One electron on the bare nuclei of C₅H₄N₂O (SMILES O=Cc1ncccn1)

The 12 nuclei of C₅H₄N₂O are fixed by this idealized Z-matrix, in bohr and degrees:
O1
C2 O1 2.3
C3 C2 2.8 O1 125
N4 C3 2.55 C2 118 O1 0
C5 N4 2.55 C3 116 C2 180
C6 C5 2.6 N4 123 C3 0
C7 C6 2.6 C5 116 N4 0
N8 C7 2.55 C6 124 C5 0
H9 C2 2.1 O1 121 C3 180
H10 C5 2.05 N4 115 C3 180
H11 C6 2.05 C5 122 N4 180
H12 C7 2.05 C6 121 C5 180
One nonrelativistic electron in ℝ³ has H = −½Δ − Σ Zᵢ/rᵢ in atomic units. We enclose the deepest levels of this ion, C₅H₄N₂O⁵⁵⁺.

Bounds are rounded outwards (lower ones down, upper ones up). Percentages come from the printed numbers.

Near a nucleus Z, the other 11 attract by Φ + U₁ + U₂ + …, where the multipole Uₗ has the angular mean square (Mₗrˡ)²/(2l+1), so M₁ is the field. Its 1s level should be near e = −Z²/2 − Φ. Distances are shown rounded, but all sums use them unrounded.
O1: Φ = 6/2.3 + 6/4.53 + 7/5.33 + 6/7.87 + 6/9.41 + 6/8.82 + 7/6.70 + 1/3.83 + 1/9.04 + 1/11.4 + 1/10.5 ≈ 8.927, so e ≈ −40.927. The fields, 1.1 from C2, 0.29 from C3, 0.25 from N4, 0.16 from N8 and 7 more, combine to M₁ = 1.99; M₂ = 0.582 and M₃ = 0.220.
C2: Φ = 8/2.3 + 6/2.8 + 7/4.59 + 6/6.89 + 6/7.88 + 6/6.85 + 7/4.54 + 1/2.1 + 1/8.47 + 1/9.93 + 1/8.43 ≈ 12.010, so e ≈ −30.010. The fields, 1.5 from O1, 0.77 from C3, 0.34 from N8, 0.33 from N4 and 7 more, combine to M₁ = 1.27; M₂ = 0.782 and M₃ = 0.365.
C3: Φ = 8/4.53 + 6/2.8 + 2×7/2.55 + 6/4.33 + 6/5.09 + 6/4.30 + 1/4.13 + 1/6.15 + 1/7.14 + 1/6.13 ≈ 14.070, so e ≈ −32.070. The fields, 1.1 from N8, 1.1 from N4, 0.77 from C2, 0.39 from O1 and 7 more, combine to M₁ = 0.660; M₂ = 0.714 and M₃ = 0.338.
N4: Φ = 8/5.33 + 6/4.59 + 2×6/2.55 + 6/4.53 + 6/5.13 + 7/4.54 + 1/6.40 + 1/3.89 + 1/6.39 + 1/7.18 ≈ 12.260, so e ≈ −36.760. The fields, 0.92 from C3, 0.92 from C5, 0.34 from N8, 0.29 from C6 and 7 more, combine to M₁ = 1.75; M₂ = 0.592 and M₃ = 0.238.
C5: Φ = 8/7.87 + 6/6.89 + 6/4.33 + 7/2.55 + 6/2.6 + 6/4.41 + 7/5.17 + 1/8.45 + 1/2.05 + 1/4.08 + 1/6.31 ≈ 12.051, so e ≈ −30.051. The fields, 1.1 from N4, 0.89 from C6, 0.32 from C3, 0.31 from C7 and 7 more, combine to M₁ = 1.74; M₂ = 0.594 and M₃ = 0.285.
C6: Φ = 8/9.41 + 6/7.88 + 6/5.09 + 7/4.53 + 2×6/2.6 + 7/4.55 + 1/8.93 + 1/4.08 + 1/2.05 + 1/4.06 ≈ 11.584, so e ≈ −29.584. The fields, 0.89 from C5, 0.89 from C7, 0.34 from N4, 0.34 from N8 and 7 more, combine to M₁ = 1.73; M₂ = 0.527 and M₃ = 0.256.
C7: Φ = 8/8.82 + 6/6.85 + 6/4.30 + 7/5.13 + 6/4.41 + 6/2.6 + 7/2.55 + 1/7.33 + 1/6.32 + 1/4.08 + 1/2.05 ≈ 11.984, so e ≈ −29.984. The fields, 1.1 from N8, 0.89 from C6, 0.32 from C3, 0.31 from C5 and 7 more, combine to M₁ = 1.73; M₂ = 0.593 and M₃ = 0.283.
N8: Φ = 8/6.70 + 6/4.54 + 2×6/2.55 + 7/4.54 + 6/5.17 + 6/4.55 + 1/4.79 + 1/7.22 + 1/6.40 + 1/3.89 ≈ 12.003, so e ≈ −36.503. The fields, 0.92 from C3, 0.92 from C7, 0.34 from N4, 0.29 from C2 and 7 more, combine to M₁ = 1.86; M₂ = 0.577 and M₃ = 0.244.

Cutting space into disjoint balls and their exterior, with Neumann conditions, lowers every level. For a nucleus alone in a ball of radius d, the slopes of hydrogen's regular s and p solutions at Zd give floors, in units of Z²: O (d = 1) has its first two levels above −0.501×64 and −0.159×64; N (d = 0.8) has its first two levels above −0.503×49 and −0.181×49; C (d = 0.8) has its first two levels above −0.509×36 and −0.193×36; H (d = 0.6) has no level under −2.557. In C3's ball the others attract by at most Σ Z/(distance − 0.8) ≈ 8/3.73 + 6/2 + 2×7/1.75 + 6/3.53 + 6/4.29 + 6/3.50 + 1/3.33 + 1/5.35 + 1/6.34 + 1/5.33, which rounds up to 18.8. The exterior's potential is harmonic, so it is lowest on some ball's surface. For each ball, here are that attraction, the floors under its first two levels, and the floor under the potential on its surface.
ball | others | first | second | surface
O1 | 12.2 | −44.3 | −22.4 | −20.2
C2 | 16.1 | −34.5 | −23.1 | −23.6
C3 | 18.8 | −37.2 | −25.8 | −26.3
N4 | 16.0 | −40.7 | −24.9 | −24.8
C5 | 15.9 | −34.3 | −22.9 | −23.4
C6 | 15.2 | −33.6 | −22.2 | −22.7
C7 | 15.8 | −34.2 | −22.8 | −23.3
N8 | 15.6 | −40.3 | −24.5 | −24.4
H9 (the worst H) | 13.8 | −16.4 | – | −15.5
So at most 8 levels lie under ρ = −26.3, set by C3's surface, and the ground energy is at least −44.3, against −1568 for the united atom.

With that count, Temple's lower bound lies about σ²/(−26.3 − e) under the energy of a trial function with variance σ². A plain 1s has σ² ≈ M₁²/Z² + 9M₂²/2Z⁴ + 45M₃²/Z⁶. The factor 1 + Σ Uₗ(1/(lZ²) + r/((l+1)Z)), over l ≤ L, cancels those multipoles and gains about 9M₁²/4Z⁴ + 15M₂²/2Z⁶ + 525M₃²/8Z⁸.
O1: σ² ≈ 1.99²/64 + 0.582²/910 + 0.220²/5825 ≈ 0.062, and with every remainder bounded it is at most 0.063, costing 0.063/14.6 = 0.0043. Polarizing gains 0.0022 + 9.7×10⁻⁶ + 1.9×10⁻⁷, and leaves σ² ≤ 0.00057, 5.1×10⁻⁵, 3.9×10⁻⁵ for L = 1, 2, 3.
C2: σ² ≈ 1.27²/36 + 0.782²/288 + 0.365²/1037 ≈ 0.047, and with every remainder bounded it is at most 0.048, costing 0.048/3.71 = 0.013. Polarizing gains 0.0028 + 9.8×10⁻⁵ + 5.2×10⁻⁶, and leaves σ² ≤ 0.0025, 0.00030, 0.00012 for L = 1, 2, 3.
C3: σ² ≈ 0.660²/36 + 0.714²/288 + 0.338²/1037 ≈ 0.014, and with every remainder bounded it is at most 0.015, costing 0.015/5.77 = 0.0026. Polarizing gains 0.00076 + 8.2×10⁻⁵ + 4.5×10⁻⁶, and leaves σ² ≤ 0.0021, 0.00015, 2.0×10⁻⁵ for L = 1, 2, 3.
N4: σ² ≈ 1.75²/49 + 0.592²/534 + 0.238²/2614 ≈ 0.063, and with every remainder bounded it is at most 0.064, costing 0.064/10.5 = 0.0061. Polarizing gains 0.0029 + 2.2×10⁻⁵ + 6.4×10⁻⁷, and leaves σ² ≤ 0.00079, 9.6×10⁻⁵, 6.6×10⁻⁵ for L = 1, 2, 3.
C5: σ² ≈ 1.74²/36 + 0.594²/288 + 0.285²/1037 ≈ 0.085, and with every remainder bounded it is at most 0.086, costing 0.086/3.75 = 0.023. Polarizing gains 0.0053 + 5.7×10⁻⁵ + 3.2×10⁻⁶, and leaves σ² ≤ 0.0019, 0.00036, 0.00025 for L = 1, 2, 3.
C6: σ² ≈ 1.73²/36 + 0.527²/288 + 0.256²/1037 ≈ 0.084, and with every remainder bounded it is at most 0.086, costing 0.086/3.28 = 0.026. Polarizing gains 0.0052 + 4.5×10⁻⁵ + 2.6×10⁻⁶, and leaves σ² ≤ 0.0016, 0.00032, 0.00024 for L = 1, 2, 3.
C7: σ² ≈ 1.73²/36 + 0.593²/288 + 0.283²/1037 ≈ 0.084, and with every remainder bounded it is at most 0.086, costing 0.086/3.68 = 0.023. Polarizing gains 0.0052 + 5.7×10⁻⁵ + 3.1×10⁻⁶, and leaves σ² ≤ 0.0018, 0.00035, 0.00025 for L = 1, 2, 3.
N8: σ² ≈ 1.86²/49 + 0.577²/534 + 0.244²/2614 ≈ 0.071, and with every remainder bounded it is at most 0.072, costing 0.072/10.2 = 0.0071. Polarizing gains 0.0032 + 2.1×10⁻⁵ + 6.8×10⁻⁷, and leaves σ² ≤ 0.00078, 0.00012, 8.2×10⁻⁵ for L = 1, 2, 3.

Lehmann's method treats the 8 functions together: if (H−λ)(H−ρ) is negative on the span of m of them, m levels lie between λ and ρ. Terms between sites are bounded by Cauchy–Schwarz. This and Ritz's upper bounds take 1.2 s of interval arithmetic. The table has each level's enclosure without polarization, its widths before rounding as L grows, and the best enclosure.
level | near | L=0 | widths at L=1, 2, 3 | best | width/Φ
1 | O1 | [−40.9309, −40.9265] | 4×10⁻⁵, 3×10⁻⁶, 2×10⁻⁶ | [−40.928788, −40.928785] | 3×10⁻⁵%
2 | N4 | [−36.7658, −36.7596] | 7×10⁻⁵, 8×10⁻⁶, 5×10⁻⁶ | [−36.762582, −36.762575] | 6×10⁻⁵%
3 | N8 | [−36.5104, −36.5034] | 8×10⁻⁵, 1×10⁻⁵, 7×10⁻⁶ | [−36.506675, −36.506667] | 7×10⁻⁵%
4 | C3 | [−32.0721, −32.0695] | 0.0004, 3×10⁻⁵, 4×10⁻⁶ | [−32.070410, −32.070405] | 4×10⁻⁵%
5 | C5 | [−30.075, −30.051] | 0.0005, 9×10⁻⁵, 6×10⁻⁵ | [−30.05688, −30.05680] | 0.0007%
6 | C2 | [−30.023, −30.009] | 0.0007, 8×10⁻⁵, 3×10⁻⁵ | [−30.01294, −30.01290] | 0.0003%
7 | C7 | [−30.007, −29.983] | 0.0005, 9×10⁻⁵, 6×10⁻⁵ | [−29.98895, −29.98887] | 0.0007%
8 | C6 | [−29.611, −29.584] | 0.0005, 0.0001, 7×10⁻⁵ | [−29.58958, −29.58950] | 0.0007%

The N levels spread over at least 0.255, from N4 up to N8. The C levels spread over at least 2.48, from C3 up to C6. To more digits C5's e is in [−30.0514967, −30.0514966], so level 5 lies between 0.00530 and 0.00539 below it. The balls' −44.3 was 8.2% too low.